Ising model on the hyperkagome lattice, with J₁ and J₂″

The infinite hyperkagome lattice has sites (1,−1,−1), (2,0,−1), (−1,1,−1), (1,0,0), (0,1,0), (−1,2,0), (−1,−1,1), (0,0,1), (2,2,1), (0,−1,2), (2,1,2), (1,2,2), repeated with periods (4,0,0), (0,4,0) and (0,0,4), with metric R² = x² + y² + z². Each site has a spin σ = ±1, and H = Σ J σᵢσⱼ, counting each pair once, with couplings labelled by symmetry class.

class | R² | example | pairs per site
1 | 2 | (1,0,0) to (0,1,0) | 2
2″ | 6 | (0,1,0) to (2,2,1) | 1

Bound the ground-state energy per site, E₀, for (J₁, J₂″) = (1, 1), (−2, 1) and (−4, 1).

With spatial averages C = ⟨σᵢσⱼ⟩, the energy per site is E = 2J₁C₁ + J₂″C₂″. An inequality that holds in every state of a small cluster can be averaged over all the cluster's symmetry images. That makes it a linear constraint on these moments in any configuration, periodic or not. Below, a, b, c, … are the values on a cluster's sites, in order, and brackets give the classes of their pairs. Each step adds a constraint that the last optimum violates, and minimizes E again. The steps were picked from a wider search, with the final certificate known.

For (1, 1), E = 2C₁ + C₂″. Term by term, E ≥ −3 at the moments (C₁, C₂″) = (−1, −1).
On the equilateral triangle a (1,0,0), b (0,1,0), c (0,0,1) [all pairs in class 1], ⟨(a+b+c)²⟩ = 3 + 6C₁ ≥ 1, as the sum is odd, so L₁ = 1 + 3C₁ ≥ 0. It was −2 at the last optimum; now linear programming gives E ≥ −5/3 at (−1/3, −1).
On the equilateral triangle a (1,0,0), b (3,−1,1), c (2,1,2) [all pairs in class 2″], (a+b+c)² ≥ 1 gives L₂ = 1 + 3C₂″ ≥ 0. It was −2; now E ≥ −1 at (−1/3, −1/3).
The certificate is E + 1 = (2/3)L₁ + (1/3)L₂, in which no term is negative. From above, a search of periodic cells suggests σ = −1 only at (1,0,0), (3,2,0), (0,0,1), (2,2,1), (3,1,3), (1,3,3), with periods (4,0,0), (0,4,0), (0,0,4) (12-site cell). Per cell 16 of 24 and 8 of 12 pairs are antiparallel, which matches the optimum, so E₀ = −1.
Relative to the ordering energy (a uniformly random configuration’s energy minus this one’s), 1, the gap went 200%, 67%, 0, and dropping one constraint reopens it to 133% (L₁) or 67% (L₂). In this structure (0,3,2) and (2,1,2) and their periodic copies can each change at no cost, and no two share a term, so the residual entropy is at least (1/6) ln 2 per site.

For (−2, 1), E = −4C₁ + C₂″. With L₁ and L₂, E ≥ −13/3 at (1, −1/3).
On a (3,1,−1), b (2,0,−1), c (1,0,0), d (0,1,0), e (2,2,1), f (3,2,0) [ab, bc, cd, ef, fa in class 1; de in 2″], one of a = b, b = c, c = d, d ≠ e, e = f, f = a must fail. Their failure rates obey 5(1 − C₁)/2 + (1 + C₂″)/2 ≥ 1, or L₃ = 4 − 5C₁ + C₂″ ≥ 0. It was −4/3; now E ≥ −49/15 at (11/15, −1/3).
The certificate is E + 49/15 = (1/15)L₂ + (4/5)L₃. Take σ = −1 only at (2,1,−2), (2,0,−1), (3,1,−1), (1,0,0), (0,1,0), (−1,2,0), (3,2,0), (0,5,0), (−1,−1,1), (0,0,1), (−2,2,1), (2,2,1), (−1,3,1), (0,4,1), (1,−2,2), (0,−1,2), (−2,1,2), (2,1,2), (1,2,2), (0,3,2), (1,−1,3), (2,0,3), (3,1,3), (1,3,3), with periods (4,0,4), (0,4,4), (4,4,−8) (48-site cell). Per cell 12 of 96 and 28 of 48 pairs are antiparallel, and the moments are (3/4, −1/6), so −49/15 ≤ E₀ ≤ −19/6. The gap, (1/15)·(1/2) + (4/5)·(1/12) = 1/10, comes from L₂ = 1/2 and L₃ = 1/12. The search did not close it.
Relative to the ordering energy, 19/6, the gap went 37%, 3.2%, and dropping one constraint widens it to 7.4% (L₂) or 37% (L₃). The simpler choice of σ = +1 everywhere has moments (1, 1), so the certificate's nonzero term is L₂ = 4, and it lies (1/15)·4 = 4/15 above the lower bound.

For (−4, 1), E = −8C₁ + C₂″. With L₁ to L₃, E ≥ −7 at (1, 1).
The certificate is E + 7 = L₃ + 3(1 − C₁). Take σ = +1 everywhere. Per cell 0 of 24 and 0 of 12 pairs are antiparallel, which matches the optimum, so E₀ = −7.
Relative to the ordering energy, 7, dropping one constraint reopens the gap to 19% (L₃). For general couplings the multipliers are J₂″ on L₃ and −2J₁ − 5J₂″ on (1 − C₁). Varying J₂″ alone, the proof holds for 0 ≤ J₂″ ≤ 8/5.

The searches whose results were kept took 0.4 s.